Ten pairs in 20 levels of a rectangular box, with constant pairing

A grain has 20 twofold levels at ε₁, …, ε₂₀ = 0, 2, 2.1, 3, 4.2, 7, 7.2, 8.4, 9.1, 9.9, 11.4, 11.8, 14.1, 14.2, 14.9, 15.5, 15.6, 16, 16.9, 19. With b_i† creating a pair in level i and n_i = b_i†b_i = 0 or 1, H = Σ 2ε_i n_i − Σ G_ij b_i†b_j, where G_ij = 0.2 for all i and j. Bound the lowest energy E of 20 electrons that are all paired (184,756 states).

Bounds are rounded outwards (lower ones down, upper ones up). Gaps come from the printed numbers.

The best single filling of ten levels gives E ≤ 105.8 − 2 = 103.8. Second-order perturbation theory lowers that by 0.2²/3 + 0.2²/3.8 + 0.2²/4.6 + 0.2²/5.4 + … (100 terms) ≈ 0.267, to 103.533, which the bounds below show to be over E. ⟨H⟩ is linear in the positive matrix P_ij = ⟨b_i†b_j⟩ of trace 10, and a single pair's energies are ≥ −0.28, 3.56, 4.11, 5.80, …, so E ≥ 10·(−0.28) = −2.80. Yang's cap of 10·11/20 = 11/2 on P's eigenvalues gives E ≥ (11/2)·(−0.28) + (9/2)·3.56 ≥ 14.48.

Projected BCS gives E ≤ 103.4378 and diagonalization gives E ≤ 103.4226, a gain of 0.3774 on the single filling, and gaps are shares of that. Minimizing ⟨H⟩ under more and more conditions that every state obeys (⪰ 0 marks a Gram matrix) gives lower bounds:
(1) P ⪰ 0, ⟨n_i⟩ ≤ 1 and Σ⟨n_i⟩ = 10 (210 moments, 70 ms): E ≥ 81.4453, gap 5823%. This optimum has |P(1,2)| = 1.00, above √((1 − ⟨n₁⟩)(1 − ⟨n₂⟩)) = √((1 − 1.00)(1 − 1.00)), which (2) forbids.
(2) Holes, ⟨b_i b_j†⟩ ⪰ 0 (210 moments, 60 ms): E ≥ 103.4166, gap 1.6%.
(3) Positive density matrices for all 190 sets of two levels (400 moments, 0.5 s): E ≥ 103.4166, no gain to these digits.
(4) ⟨n_i n_j⟩ ⪰ 0 and Σ_j ⟨n_i n_j⟩ = 10⟨n_i⟩ (400 moments, 0.6 s): E ≥ 103.4167, gap 1.6%.
(5) The 40 matrices ⟨m b_i†b_j + (1 − m) b_j b_i†⟩ ⪰ 0, with m = n_k or 1 − n_k and i, j ≠ k (400 moments, 1 s): E ≥ 103.4167, no gain to these digits.
At (5), dropping (2) gives 103.4044, (3) gives 103.4166 and (4) gives 103.4166.

Some of the moments at some of these optima (uncertified), beside the trial states':
optimum | (1) | (2) | (4) | projected BCS | diagonalization
⟨n₁⟩ | 1.00 | 1.00 | 1.00 | 1.00 | 1.00
⟨n₇⟩ | 1.00 | 1.00 | 1.00 | 1.00 | 1.00
⟨n₈⟩ | 1.00 | 0.99 | 0.99 | 0.99 | 0.99
⟨n₉⟩ | 1.00 | 0.99 | 0.99 | 0.99 | 0.99
⟨n₁₀⟩ | 0.53 | 0.97 | 0.97 | 0.98 | 0.98
⟨n₁₁⟩ | 0.14 | 0.02 | 0.02 | 0.02 | 0.02
⟨n₁₂⟩ | 0.11 | 0.02 | 0.02 | 0.01 | 0.02
⟨n₁₃⟩ | 0.04 | 0.004 | 0.004 | 0.004 | 0.004
⟨n₁₄⟩ | 0.04 | 0.004 | 0.004 | 0.004 | 0.004
⟨n₂₀⟩ | 0.01 | 0.001 | 0.001 | 0.001 | 0.001
P(10,1) | 0.73 | 0.004 | 0.004 | 0.004 | 0.004
P(10,9) | 0.73 | 0.02 | 0.02 | 0.01 | 0.02
P(10,11) | 0.27 | 0.11 | 0.11 | 0.08 | 0.10
P(10,12) | 0.24 | 0.09 | 0.09 | 0.07 | 0.08
P(10,20) | 0.08 | 0.02 | 0.02 | 0.02 | 0.02
P's top eigenvalue | 10.00 | 1.10 | 1.10 | 1.08 | 1.09

So E is 103.4167 to 103.4226, with the lower bound from step (4), whose own certificate isn't printed. Other sectors are bounded by separate runs of step (5) and of the trial states. With levels 10 and 11 blocked by single electrons (energy 9.9 + 11.4) and nine pairs in the rest, the total is 105.2765 to 105.2776. Breaking that pair changes the energy by 1.8539 to 1.8609, against 1.5 without interaction. With levels 9 and 11 blocked by single electrons (energy 9.1 + 11.4) and nine pairs in the rest, the total is 106.0641 to 106.0654. Breaking that pair changes the energy by 2.6415 to 2.6487, against 2.3 without interaction.